Boundary terms in a cluster bound for the t–J model on a chain with hexagons and six sites per cell at n = 1/2

Spin-½ electrons move on an infinite one-dimensional lattice with sites A, B, C, D, E and F in each cell, and the operators c are projected so that no site is doubly occupied. Each cell's bonds, with the far end's cell offset in brackets, are of three types:
  α: A–C
  β: A–D, B–C, A–B(1), C–D(1)
  γ: B–F, D–E
Coordination numbers are 3 for A, B, C and D, and 1 for E and F.

  H = Σ_bonds [−t T_ij + J(S_i·S_j − (1/4) n_i n_j)],

with T_ij = Σ_σ (c†_iσ c_jσ + h.c.), n_i = n_i↑ + n_i↓ and S_i the spin at i. Here t = 1 and J = 0.4. There are n = 1/2 electrons per site, or 3 per cell, and e is the ground-state energy per site.

Take the cluster A0 C0 A1 B1 D1 E1, with sites numbered 1 to 6 in that order. Sites are named by position, so B1 is site B of cell 1. Which equalities between the means of equivalent operators raise its lower bound on e most, once the weights of H's own terms are optimized?

Bounds are rounded outwards (lower ones down, upper ones up). Gaps and percentages come from the printed numbers.

Averaging a ground state over the lattice's symmetries keeps its energy and gives equivalent terms equal means. The equivalent sites are A ~ C, B ~ D and E ~ F. So if a cluster operator h has the same total coefficient, for each type of term, as one cell of H − μ Σ n_i, then 6e − 3μ = ⟨h⟩, which is at least the lowest level λ of h over all sectors of particle number and Sᶻ. Each bound has its own best μ, and a cluster's means refer to a mixture of the lowest states of h with the right density. The cluster has the bonds α 12, β 14 25 35, γ 56. Equal weights give
  h = −T_12 − (4/3)(T_14 + T_25 + T_35) − 2 T_56 + 0.4 S_1·S_2 − 0.1 n_1 n_2 + (8/15)(S_1·S_4 + S_2·S_5 + S_3·S_5) − (2/15)(n_1 n_4 + n_2 n_5 + n_3 n_5) + 0.8 S_5·S_6 − 0.2 n_5 n_6 − μ[(2/3)(n_1 + n_2 + n_3) + (n_4 + n_5) + 2 n_6],
and e ≥ −0.8431 at μ ≈ −0.03. The largest sector has 90 states. Some of the means that should agree are (uncertified)
  T_14 0.885, T_25 0.580, T_35 0.624;
  S_1·S_4 −0.013, S_2·S_5 −0.133, S_3·S_5 −0.138;
  n_1 n_4 0.050, n_2 n_5 0.216, n_3 n_5 0.187;
  n_1 0.513, n_2 0.501, n_3 0.468;
  n_4 0.477, n_5 0.547.
The optimized weights, at μ = −0.25, round to
  h = −T_12 − 0.35 T_14 − 2.34 T_25 − 1.31 T_35 − 2 T_56 + 0.4 S_1·S_2 + 0.64 S_1·S_4 + 1.01 S_2·S_5 − 0.05 S_3·S_5 + 0.8 S_5·S_6 − 0.1 n_1 n_2 − 0.27 n_1 n_4 − 0.45 n_2 n_5 + 0.32 n_3 n_5 − 0.2 n_5 n_6 + 0.4 n_1 + 0.41 n_2 − 0.31 n_3 + 0.33 n_4 + 0.17 n_5 + 0.5 n_6.
With 0, 1, 2, … electrons the lowest levels are about 0.00, −3.18, −4.069, −4.070, −4.068, −3.39, −0.64. The proved minimum gives e ≥ [−4.0699 − 0.25 × 3]/6 ≥ −0.8034. A separate certificate, not shown, has less rounded coefficients, and its own minimum over all particle numbers gives −0.8033.

Upper bounds come from trial states. Uncorrelated sites, filled at random, have energy −7/240. A Fermi sea with one fixed spin direction on each site (a net spin of 0.25 per site) gives e ≤ −0.6553. Matrix-product states of bond dimension 16, 40 and 100 give e ≤ −0.6891, −0.6970 and −0.7000. A gap is the distance from a lower bound to −0.7000, relative to the energy −7/240 + 0.7000 ≈ 0.6708 gained over the uncorrelated sites.

If operators O₁ and O₂ are equivalent in the lattice, a multiple of O₁ − O₂ may be added to h, and the best one forces ⟨O₁⟩ = ⟨O₂⟩. We write S_ij = ½ c†_i σ c_j + h.c. (σ being the Pauli matrices). For the five types of operator whose means disagree most, among simple ones on up to three orbitals, imposing just the most violated relation gives
  T_24 − T_34, with mean 0.543: e ≥ −0.7934;
  n_3 T_24 − n_2 T_34, with mean 0.360: e ≥ −0.7929;
  n_4 T_15 − n_5 T_34, with mean 0.343: e ≥ −0.7910;
  n_6 T_24 − n_6 T_34, with mean 0.278: e ≥ −0.7917;
  n_3 T_15 − n_1 T_34, with mean 0.261: e ≥ −0.7956.
Each step below makes such trials and keeps the best, reoptimizing all coefficients. An arrow is a translation, and ~ another symmetry.
step | O₁ | O₂ | their sites | ⟨O₁⟩, ⟨O₂⟩ before | both after | lower bound | its rise as a share of the starting gap
1 | n_4 T_15 | n_5 T_34 | B1 A0 D1 ~ D1 A1 B1 | 0.173, −0.170 | 0.142 | −0.7910 | 12%
2 | S_3·S_15 | S_1·S_34 | A1 A0 D1 ~ A0 A1 B1 | −0.059, −0.136 | −0.069 | −0.7887 | 2.2%
3 | S_4·S_13 | S_5·S_13 | B1 A0 A1 ~ D1 A0 A1 | −0.009, −0.081 | −0.064 | −0.7864 | 2.2%
4 | S_3·S_45 | S_1·S_45 | A1 B1 D1 ~ A0 B1 D1 | −0.011, −0.056 | −0.029 | −0.7837 | 2.6%
5 | n_2 T_36 | n_3 T_26 | C0 A1 E1 ~ A1 C0 E1 | 0.256, 0.211 | 0.241 | −0.7816 | 2.0%
6 | T_24 | T_34 | C0 B1 ~ A1 B1 | 0.238, 0.128 | 0.193 | −0.7803 | 1.3%
7 | S_3·S_46 | S_2·S_46 | A1 B1 E1 ~ C0 B1 E1 | −0.004, −0.029 | −0.016 | −0.7798 | 0.5%
8 | S_3·S_4 | S_2·S_4 | A1 B1 ~ C0 B1 | 0.0002, −0.029 | −0.016 | −0.7794 | 0.4%
9 | T_34 | T_15 | A1 B1 ~ A0 D1 | 0.189, 0.164 | 0.174 | −0.7791 | 0.3%
10 | S_6·S_35 | S_6·S_25 | E1 A1 D1 ~ E1 C0 D1 | −0.174, −0.184 | −0.179 | −0.7788 | 0.3%
11 | S_5·S_34 | S_5·S_24 | D1 A1 B1 ~ D1 C0 B1 | 0.007, −0.002 | 0.001 | −0.7786 | 0.2%
12 | S_3·S_26 | S_2·S_36 | A1 C0 E1 ~ C0 A1 E1 | −0.168, −0.176 | −0.172 | −0.7784 | 0.2%

At step 5 the largest mismatch, 0.070 between T_24 and T_34, would have gained 0.0008, against 0.0021 for the one kept.

Optimizing the weights of H's terms imposes 9 relations and gives −0.8033. Whole families add to that:
family | more relations | lower bound | share of that gap closed
+ S_k·S_ij | 21 | −0.7800 | 23%
+ n_k T_ij | 21 | −0.7864 | 16%
+ T_ij | 3 | −0.7929 | 10%
+ n_k S_i·S_j | 21 | −0.7983 | 4.8%
+ S_i·S_j | 3 | −0.8004 | 2.8%
+ n_i n_j | 3 | −0.8009 | 2.3%
+ n_k n_i n_j | 6 | −0.8016 | 1.6%
+ the families on up to two orbitals together | 9 | −0.7901 | 13%
+ the families on up to three orbitals together | 78 | −0.7766 | 26%
The single families' largest mismatches at the optimized weights are S_3·S_46 0.063 against S_2·S_46 −0.095; n_3 T_24 0.185 against n_2 T_34 −0.175; T_24 0.258 against T_34 −0.285; n_5 S_3·S_4 0.002 against n_4 S_1·S_5 −0.033; S_3·S_4 0.015 against S_1·S_5 −0.050; n_1 n_5 0.276 against n_3 n_4 0.226; n_1 n_4 n_5 0.107 against n_3 n_4 n_5 0.078.
The last row took 3 s from a warm start, and the twelve chosen relations reach 93% of its gain over their starting point.

The gap 0.0766 of the best bound splits among the terms of H by the difference of their uncertified means:
term | coefficient per site | mean in the bound | in the best trial state | part of the gap
T_ij on α bonds | −1/6 | 0.401 | 0.576 | −0.029
S_i·S_j on α bonds | 1/15 | −0.042 | −0.044 | −0.0001
n_i n_j on α bonds | −1/60 | 0.219 | 0.200 | 0.0003
T_ij on β bonds | −2/3 | 0.624 | 0.458 | 0.111
S_i·S_j on β bonds | 4/15 | −0.124 | −0.065 | 0.016
n_i n_j on β bonds | −1/15 | 0.195 | 0.237 | −0.003
T_ij on γ bonds | −1/3 | 0.667 | 0.747 | −0.027
S_i·S_j on γ bonds | 2/15 | −0.101 | −0.052 | 0.007
n_i n_j on γ bonds | −1/30 | 0.158 | 0.104 | 0.002

Result: −0.7766 ≤ e ≤ −0.7000, a gap of 11%. The lower bound comes from adding the families on up to three orbitals together, by a separate certificate that is not shown. The best mean-field energy found, −0.6553, is too high by 0.0447 to 0.1213.